Local energies for the spin-3/2 XXZ model on a pentagon

The bonds ⟨ij⟩ are 1–2, 1–5, 2–3, 3–4, 4–5. H = Σ J [Δ SᵢᶻSⱼᶻ − SᵢˣSⱼˣ − SᵢʸSⱼʸ], in the sector whose total Sᶻ is N below its maximum. Enclose the lowest eigenvalue E₀ for
  (a) N = 3; J = 4; Δ = −1/2
  (b) N = 3; J = 4; Δ = −2

Bounds are rounded outwards (lower ones down, upper ones up). Percentages come from the rounded numbers as printed.

(a) Label each site by its number m of steps down from Sᶻ = 3/2, and write each coefficient as ψ times the root of the product of the binomial coefficients C(3, m). No off-diagonal element is positive, so by Perron–Frobenius some ground state is nonnegative and has every symmetry. Up to the site permutations (1 2 3 4 5) and (1 2)(3 5), the amplitudes (with their weights) are ψ₁ on 30000 (5), ψ₂ on 21000 (90), ψ₃ on 20100 (90), ψ₄ on 11100 (135), ψ₅ on 11010 (135). The weight w counts the configurations that share an amplitude, times that product. H is symmetric for the squared norm Σ wψ², and ⟨H⟩ = Σ wψ(Hψ)/Σ wψ². On the amplitudes, H acts as
  (Hψ)₁ = −(9/2)ψ₁ − 36ψ₂
  (Hψ)₂ = −2ψ₁ − (33/2)ψ₂ − 6ψ₃ − 12ψ₄
  (Hψ)₃ = −6ψ₂ − (21/2)ψ₃ − 12ψ₄ − 12ψ₅
  (Hψ)₄ = −8ψ₂ − 8ψ₃ − (17/2)ψ₄ − 12ψ₅
  (Hψ)₅ = −8ψ₃ − 12ψ₄ − (37/2)ψ₅
The row sums are −81/2, −73/2, −81/2, −73/2, −77/2, so E₀ ≥ −81/2 (Gershgorin).

For any positive ψ, the lowest level is a weighted average of the entry-by-entry ratios Hψ/ψ, as the overlap of ψ with that nonnegative ground state shows. So the least ratio is a lower bound (Barta), while ⟨H⟩ is an upper bound. ψ = (18, 16, 18, 16, 17) gives Hψ = (−657, −600, −681, −612, −1301/2), with ratios of about −36.5, −37.5, −37.83, −38.25, −38.26. The least gives E₀ ≥ −1301/34 ≥ −38.2648, and ⟨H⟩ = (−59130 − 864000 − 1103220 − 1321920 − 2985795/2)/(1620 + 23040 + 29160 + 34560 + 39015) ≤ −38.0012.

ψ = (73, 68, 78, 70, 75) gives Hψ = (−5553/2, −2576, −2967, −2663, −5703/2), with ratios of about −38.03, −37.88, −38.04, −38.04, −38.02. The least gives E₀ ≥ −2663/70 ≥ −38.0429, and ⟨H⟩ = (−2026845/2 − 15765120 − 20828340 − 25165350 − 57742875/2)/(26645 + 416160 + 547560 + 661500 + 759375) ≤ −38.0068.

Hence −38.0429 ≤ E₀ ≤ −38.0068, a gap of 0.12% of the trial energy's depth below the best unsymmetrized configuration (at −17/2). Numerically (uncertified) E₀ ≈ −38.0070, so the lower bound has over 99% of the slack.

(b) Now
  (Hψ)₁ = −18ψ₁ − 36ψ₂
  (Hψ)₂ = −2ψ₁ − 42ψ₂ − 6ψ₃ − 12ψ₄
  (Hψ)₃ = −6ψ₂ − 24ψ₃ − 12ψ₄ − 12ψ₅
  (Hψ)₄ = −8ψ₂ − 8ψ₃ − 34ψ₄ − 12ψ₅
  (Hψ)₅ = −8ψ₃ − 12ψ₄ − 38ψ₅
The row sums are −54, −62, −54, −62, −58, so E₀ ≥ −62.

ψ = (15, 17, 13, 16, 14) gives Hψ = (−882, −1014, −774, −952, −828), with ratios of about −58.8, −59.65, −59.54, −59.5, −59.14. The least gives E₀ ≥ −1014/17 ≥ −59.6471, and ⟨H⟩ = (−66150 − 1551420 − 905580 − 2056320 − 1564920)/(1125 + 26010 + 15210 + 34560 + 26460) ≤ −59.4436.

ψ = (75, 86, 65, 80, 69) gives Hψ = (−4446, −5112, −3864, −4756, −4102), with ratios of about −59.28, −59.44, −59.45, −59.45, −59.45. The least gives E₀ ≥ −59.45, and ⟨H⟩ = (−1667250 − 39566880 − 22604400 − 51364800 − 38210130)/(28125 + 665640 + 380250 + 864000 + 642735) ≤ −59.4453.

Hence −59.45 ≤ E₀ ≤ −59.4453, a gap of 0.018% of the trial energy's depth below the best unsymmetrized configuration (at −34). Numerically E₀ ≈ −59.44531, so the lower bound has over 99% of the slack.